A one-dimensional cluster A₂B₂ with contact forces

The real line holds two bosons A of mass 2 and two bosons B of mass 1. H = Σpᵢ²/2mᵢ + Σgᵢⱼδ(xᵢ − xⱼ) over six pairs (ħ = 1), where g(AA) = −3, g(AB) = −4 and g(BB) = 0. Is A₂B₂ stable, and where is the bottom E of its spectrum?

Decimal bounds, including those on the margin of stability, are rounded outwards (lower ones down, upper ones up). Percentages come from the printed bounds.

A pair of reduced mass μ has the cusp exp(−κ|x|), with κ = −μg: κ(AA) = 3 × 1 = 3, κ(AB) = 4 × 2/3 = 8/3 and κ(BB) = 0 × 1/2 = 0. So A₂ is bound at −½ × 3 × 3 = −9/2 and AB is bound at −½ × 8/3 × 4 = −16/3.

Hall–Post: the internal kinetic energy is the sum of the pairs' relative ones with weights (mᵢ + mⱼ)/6, and each weight divides that pair's energy. That gives E ≥ −(9/2)/(2/3) − 4 × (16/3)/(1/2) = −593/12 ≥ −49.4167.

Barta: E is at least the least Hψ/ψ of any positive ψ. The product ψ of the six cusps cancels every δ, and decays in each gap at the rate a = Σκ of the pairs spanning it. With vᵢ = −∂ᵢ ln ψ/mᵢ, the four orderings up to reflection have
ordering | a | v | Hψ/ψ = −Σ½mv² | probability
AABB | 25/3, 32/3, 16/3 | −25/6, −7/6, 16/3, 16/3 | −625/36 − 49/36 − 128/9 − 128/9 = −283/6 | 625/2306
ABAB | 25/3, 25/3, 16/3 | −25/6, 0, 3/2, 16/3 | −625/36 − 9/4 − 128/9 = −203/6 | 400/1153
ABBA | 25/3, 25/3, 25/3 | −25/6, 0, 0, 25/6 | −625/36 − 625/36 = −625/18 | 128/1153
BAAB | 16/3, 25/3, 16/3 | −16/3, −3/2, 3/2, 16/3 | −128/9 − 9/4 − 9/4 − 128/9 = −593/18 | 625/2306
The least value, in AABB, proves E ≥ −283/6 ≥ −47.1667. The probabilities go as 1/Πa, halved for ABBA and BAAB with no separate mirror image, and averaging gives E ≤ −86025/2306 ≤ −37.3048.

The v need not be a gradient. Squaring ∂ᵢ + mᵢvᵢ proves E ≥ −max Σ½mv² whenever the separation speeds of two neighbours, before and after their exchange, add up to at least −2g: 6 for AA, 8 for AB and 0 for BB. The optimum rounds to this, with v reversed and negated in mirror images.
ordering | v | Σ½mv²
AABB | −3.85, −0.85, 4.7, 4.7 | 37.635
ABAB | −4.33, −0.59, 1.86, 5.52 | 37.61775
ABBA | −4.34, 0, 0, 4.34 | 37.6712
BAAB | −5.76, −1.5, 1.5, 5.76 | 37.6776
In ABAB, for instance, AB has 3.74 + 4.26 = 8 with BAAB, BA has 2.45 + 5.55 = 8 with AABB and AB has 3.66 + 4.34 = 8 with ABBA. Hence E ≥ −37.6776.

For an upper bound, let the rate in a gap depend freely on the two groups that it separates: a = 8.3 for A–AB₂, 5.4 for B–A₂B, 10.1 for A₂–B₂ and 8.7 for AB–AB.
ordering | probability, rounded to sum to 1 | v | Σ½mv² | contacts Σga
AABB | 0.2915 | −4.15, −0.9, 4.7, 5.4 | 43.66 | −24.9 − 40.4 = −65.3
ABAB | 0.3384 | −4.15, −0.4, 1.65, 5.4 | 34.61 | −33.2 − 34.8 − 21.6 = −89.6
ABBA | 0.1101 | −4.15, −0.4, 0.4, 4.15 | 34.61 | −33.2 − 33.2 = −66.4
BAAB | 0.2600 | −5.4, −1.65, 1.65, 5.4 | 34.61 | −21.6 − 26.1 − 21.6 = −69.3
The unrounded entries give E ≤ −37.4404, and sums of 3, 8 and 24 such functions, with identical particles told apart and then symmetrized, give −37.4773, −37.5177 and −37.5286 (1.1 s).

Against E ≤ −37.5286, relative gaps are 32% for Hall–Post, 26% for Barta and 0.31% for the unrounded v, whose bound is −37.6437 (10 ms). Uncertified, the optimum's multipliers (and the trial state) give probability 0.327 (0.339) to ABAB, 0.322 (0.304) to AABB and 0.246 (0.252) to BAAB, the trial state's three likeliest orderings, while ⟨δ⟩ is 4.64 (4.67) for AA, 3.84 (3.81) for AB and 2.42 (2.48) for BB.

The same bound on the fragments gives thresholds of at least −20.4055 for B + A₂B, at least −10.9807 for A + AB₂, −32/3 for AB + AB and −9/2 for A₂ + B₂. So A₂B₂ is stable, by at least 17.1231, or about 46% of |E|.